Li₄¹¹⁺ as two crossed pairs: a lower bound from the local energy, built term by term

An electron moves around these fixed nuclei, with positions (x, y, z) in bohr:
  1: charge 3 at (0.3, 0, 0.361)
  2: charge 3 at (0, 0.3, −0.361)
  3: charge 3 at (0, −0.3, −0.361)
  4: charge 3 at (−0.3, 0, 0.361)
E is the ground-state energy. In atomic units, without the constant repulsion between the nuclei, H = −∇²/2 + V, where V is the sum over the nuclei of −(charge)/(distance from the nucleus). Write Δ for ∇².
A variational calculation with many Gaussians gives E ≈ −19.31 (computed). The task is to prove a lower bound without a basis set.

Terms that are alike share a coefficient, and are written as sums:
  Σ is over all the nuclei
  Σ_K is over the pairs (1, 4) and (2, 3), 0.60 apart
  Σ_L is over the pairs (1, 2), (1, 3), (2, 4) and (3, 4), 0.84 apart
  Σ_T is over the triples (1, 2, 3), (2, 1, 4), (3, 1, 4) and (4, 2, 3)
Inside a sum, a, b and d are the electron's distances from the first, second and third nucleus. So |∇a| = 1 and Δa = 2/a, and c = ∇a·∇b is the cosine of the angle between the directions to the two nuclei. Also r² = x² + y² + z².

The local energy of φ = exp(−S) is
  W = Hφ/φ = V + ΔS/2 − |∇S|²/2.
For any state ψ, integration by parts gives ⟨ψ|H − W|ψ⟩ = ∫|∇ψ − ψ∇φ/φ|²/2 ≥ 0, so E ≥ inf W (Barta's inequality). Here S must be finite inside the region. It may have cusps, but no kink across a surface, which would add a delta function to W. W is concave in the coefficients of S, so optimizing them is a convex problem with one constraint for each configuration, and only a few constraints are active. Adding a multiple of f to S changes W at the rate Δf/2 − ∇S·∇f. It can raise the best bound by at most its coefficient times the sum of these rates, weighted by the active constraints' Lagrange multipliers. Limits are for ε → 0⁺. Where W diverges, the constraint is that its leading coefficient is not negative, and the rates are those of that coefficient. The rates use the printed coefficients. Multipliers and optimized values are only computed. The multipliers add up to 1, apart from those where W diverges, and negligible ones are left out. “Proved” means that W ≥ the bound was verified for all configurations by interval arithmetic on boxes, with 1/r as a coordinate far away, and with each pole bounded through its coefficient. Proved bounds are rounded down, and the gaps and their percentages come from the bounds and E as printed.

Start with S = α Σ(a), a product of orbitals on all the nuclei. W's poles at the nuclei must not be negative, so α ≥ 3. But far away all the ∇a are parallel, so |∇S|² tends to at least 144, and the best bound is only −72. S needs each cusp only near its own nucleus.

Each new term comes from a scan of simple ones, with additive constants sized from the variational calculation. Every candidate in turn is added, with all the coefficients roughly optimized, and one is picked by how close its bound comes to the computed E, with a penalty for a long formula. The other candidates shown are sampled afterwards, favouring those that gain, but leaving out any that beat it or nearly tie. Pairs of the candidates shown are tried too, though some may be skipped. A pair is kept only if it looks clearly better than those tried that include the term picked and have no tiny coefficient. The search also tries dropping a term that it added earlier, or changing any additive constant in it. These tries are reported only when they are adopted.

Round 1. About 90 candidates are tried for a term βf, including these:
  f = Σ_T(abd/(a + b + d)³).
  f = 1/Σ(a), for which, with m for the sum, ∇m = Σ((1)∇a), Δm = Σ(2/a) and Δf = 2|∇m|²/m³ − Δm/m².
  f = Σ_L(ln(0.5 + (a − b)²)), Δf = Σ_L(4(a − b)/(a(0.5 + (a − b)²)) − 4(a − b)/(b(0.5 + (a − b)²)) + 4(1 − c)/(0.5 + (a − b)²) + 8(a − b)²(c − 1)/(0.5 + (a − b)²)²).
  f = Σ_K(1/(a² + b²)), Δf = Σ_K(−12/(a² + b²)² + 8a²/(a² + b²)³ + 8b²/(a² + b²)³ + 16abc/(a² + b²)³).
  f = ln(Σ(exp(−3a))), for which, with m for the sum, ∇m = Σ((−3 exp(−3a))∇a), Δm = Σ((9 − 6/a) exp(−3a)) and Δf = Δm/m − |∇m|²/m².
  f = Σ_K(1/(a + b)), Δf = Σ_K(−2/(a(a + b)²) − 2/(b(a + b)²) + 4(1 + c)/(a + b)³).
With all the coefficients optimized again:
  f | best β | bound
  Σ_T(abd/(a + b + d)³) | 7.7 | −25.3
  1/Σ(a) | −1.9 | −56.1
  Σ_L(ln(0.5 + (a − b)²)) | −0.52 | −25.4
  Σ_K(1/(a² + b²)) | no gain (meaning under about 1% of what is left to gain)
  ln(Σ(exp(−3a))) | −1.2 | −19.9
  Σ_K(1/(a + b)) | −1.3 | −44.4
Keep ln(Σ(exp(−3a))), so that S = α Σ(a) + β ln(Σ(exp(−3a))).
With β = −1.24 and α = 0.39, E ≥ −19.9 is proved, which leaves a gap of 0.59 to the computed E.
At the optimum, the active constraints are:
  (1) (0, 0, 0), 0.47 from nuclei 1, 2, 3 and 4: multiplier 0.48
  (2) (0.35, 0, 0.54), 0.19 from nucleus 1: multiplier 0.44
  (3) (0, 0, 0.6), 0.38 from nuclei 1 and 4: multiplier 0.08

Round 2. About 80 candidates are tried for a term γf, including these:
  f = Σ_L((a − b)²), Δf = Σ_L(12 − 4a/b − 4b/a − 4c).
  f = ln(Σ(1/(1 + a²))), for which, with m for the sum, ∇m = Σ((−2a/(1 + a²)²)∇a), Δm = Σ(8a²/(1 + a²)³ − 6/(1 + a²)²) and Δf = Δm/m − |∇m|²/m².
  f = Σ_K(1/(0.2 + ab)), Δf = Σ_K(−2a/(b(0.2 + ab)²) − 2b/(a(0.2 + ab)²) − 2c/(0.2 + ab)² + 2a²/(0.2 + ab)³ + 2b²/(0.2 + ab)³ + 4abc/(0.2 + ab)³).
  f = Σ_L(1/(0.5 + ab)), Δf = Σ_L(−2a/(b(0.5 + ab)²) − 2b/(a(0.5 + ab)²) − 2c/(0.5 + ab)² + 2a²/(0.5 + ab)³ + 2b²/(0.5 + ab)³ + 4abc/(0.5 + ab)³).
  f = Σ_L(ab/(a + b)), Δf = Σ_L(2a/(b(a + b)) + 2b/(a(a + b)) + 2c/(a + b) − 2a(2 + c)/(a + b)² − 2b(2 + c)/(a + b)² + 4ab(1 + c)/(a + b)³).
  f = Σ_L(ln(0.05 + ab)), Δf = Σ_L(2a/(b(0.05 + ab)) + 2b/(a(0.05 + ab)) + 2c/(0.05 + ab) − a²/(0.05 + ab)² − b²/(0.05 + ab)² − 2abc/(0.05 + ab)²).
With all the coefficients optimized again:
  f | rates at (1), (2), (3) | weighted sum | best γ | bound
  Σ_L((a − b)²) | 13, −15, −11 | −1.2 | no gain
  ln(Σ(1/(1 + a²))) | −1.9, 1.4, 0.53 | −0.25 | −0.91 | −19.74
  Σ_K(1/(0.2 + ab)) | −10.7, 18.5, 10.4 | 3.8 | 0.014 | −19.85
  Σ_L(1/(0.5 + ab)) | −8.9, 13, 9.8 | 2.2 | 0.057 | −19.79
  Σ_L(ab/(a + b)) | 0.87, −2.8, −1.2 | −0.91 | −0.025 | −19.88
  Σ_L(ln(0.05 + ab)) | 16, −31, −18 | −7.4 | −0.0056 | −19.85
Keep ln(Σ(1/(1 + a²))), so that S = α Σ(a) + β ln(Σ(exp(−3a))) + γ ln(Σ(1/(1 + a²))).
With γ = −0.9, β = −1.25 and α = 0.21, E ≥ −19.76 is proved, which leaves a gap of 0.45.
At the optimum, the active constraints are:
  (1) (0, 0.45, 0.31), 0.54 from nuclei 1 and 4: multiplier 0.47
  (2) (0, 0, 0), 0.47 from nuclei 1, 2, 3 and 4: multiplier 0.35
  (3) (0, 0.35, −0.44), 0.093 from nucleus 2: multiplier 0.18

Round 3. About 70 candidates are tried for a term δf, including these:
  f = Σ_K(ln(0.05 + (a − b)²)), Δf = Σ_K(4(a − b)/(a(0.05 + (a − b)²)) − 4(a − b)/(b(0.05 + (a − b)²)) + 4(1 − c)/(0.05 + (a − b)²) + 8(a − b)²(c − 1)/(0.05 + (a − b)²)²).
  f = ln(Σ(a)), for which, with m for the sum, ∇m = Σ((1)∇a), Δm = Σ(2/a) and Δf = Δm/m − |∇m|²/m².
  f = Σ_L(1/(0.5 + ab)).
  f = Σ_K(ln(0.5 + (a − b)²)), Δf = Σ_K(4(a − b)/(a(0.5 + (a − b)²)) − 4(a − b)/(b(0.5 + (a − b)²)) + 4(1 − c)/(0.5 + (a − b)²) + 8(a − b)²(c − 1)/(0.5 + (a − b)²)²).
  f = x²y²/(0.2 + r²)², Δf = 2x²/(0.2 + r²)² + 2y²/(0.2 + r²)² − 44x²y²/(0.2 + r²)³ + 24r²x²y²/(0.2 + r²)⁴.
  f = ln(Σ(1/(0.2 + a)⁴)), for which, with m for the sum, ∇m = Σ((−4/(0.2 + a)⁵)∇a), Δm = Σ(20/(0.2 + a)⁶ − 8/(a(0.2 + a)⁵)) and Δf = Δm/m − |∇m|²/m².
One more from the sample is left out, because its weighted sum of rates is unreliable.
With all the coefficients optimized again:
  f | rates at (1), (2), (3) | weighted sum | best δ | bound
  Σ_K(ln(0.05 + (a − b)²)) | 15, 65, −17 | 27 | 0.0037 | −19.68
  ln(Σ(a)) | −2.52, 4.54, −1.94 | 0.055 | no gain
  Σ_L(1/(0.5 + ab)) | 12, −8.9, −17 | −0.54 | −0.084 | −19.72
  Σ_K(ln(0.5 + (a − b)²)) | 0.78, 6.5, −9.7 | 0.90 | 0.034 | −19.72
  x²y²/(0.2 + r²)² | 0.81, 0, 0.46 | 0.46 | 0.071 | −19.71
  ln(Σ(1/(0.2 + a)⁴)) | 14.8, 9.59, −54.4 | 0.52 | no gain
Keep Σ_K(ln(0.05 + (a − b)²)), so that S = α Σ(a) + β ln(Σ(exp(−3a))) + γ ln(Σ(1/(1 + a²))) + δ Σ_K(ln(0.05 + (a − b)²)).
With δ = 0.004, γ = −0.9, β = −1.26 and α = 0.19, E ≥ −19.7 is proved, which leaves a gap of 0.39.
At the optimum, the active constraints are:
  (1) (0.404, 0.106, −0.25), 0.46 from nucleus 2: multiplier 0.6
  (2) (0.1, 0.1, 0), 0.42 from nuclei 1 and 2: multiplier 0.27
  (3) (0.342, 0, 0.424), 0.076 from nucleus 1: multiplier 0.13

Round 4. About 70 candidates are tried for a term ηf, including these:
  f = ln(Σ(1/(0.2 + a)⁴)).
  f = Σ_K(1/(a + b)).
  f = Σ_K(ln(a² + b²)), Δf = Σ_K(12/(a² + b²) − 4a²/(a² + b²)² − 4b²/(a² + b²)² − 8abc/(a² + b²)²).
  f = Σ_L((a − b)²).
  f = Σ_L(1/(0.5 + ab)).
With all the coefficients optimized again:
  f | rates at (1), (2), (3) | weighted sum | best η | bound
  ln(Σ(1/(0.2 + a)⁴)) | 14, 10, −93 | −0.99 | no gain
  Σ_K(1/(a + b)) | 5.3, −2.3, −1.5 | 2.4 | 0.030 | −19.61
  Σ_K(ln(a² + b²)) | −7.9, 12, −11 | −2.9 | −0.027 | −19.62
  Σ_L((a − b)²) | 3.81, 11.5, −37.9 | 0.46 | 0.033 | −19.67
  Σ_L(1/(0.5 + ab)) | 9.3, −7.2, −33 | −0.65 | −0.085 | −19.65
Keep Σ_K(1/(a + b)), so that S = α Σ(a) + β ln(Σ(exp(−3a))) + γ ln(Σ(1/(1 + a²))) + δ Σ_K(ln(0.05 + (a − b)²)) + η Σ_K(1/(a + b)).
With η = 0.03, δ = 0.005, γ = −0.6, β = −1.252 and α = 0.28, E ≥ −19.63 is proved, which leaves a gap of 0.32.

So far, S = 0.28 Σ(a) − 1.252 ln(Σ(exp(−3a))) − 0.6 ln(Σ(1/(1 + a²))) + 0.005 Σ_K(ln(0.05 + (a − b)²)) + 0.03 Σ_K(1/(a + b))
gives E ≥ −19.63. The gap is 1.7% of the binding energy, −E.

The search went further. Those steps are left out, as each gained little or was not proved, but they did lead to a better bound. The best one proved is E ≥ −19.58, which leaves a gap of 0.27, and comes from
  S = −0.1 Σ(a) − 1.14 ln(Σ(exp(−3a))) − 2 ln(Σ(1/(1 + a²))) + 0.005 Σ_K(ln(0.05 + (a − b)²)) + 0.035 Σ_K(1/(a + b)) − 0.1 Σ_L(1/(0.5 + ab)).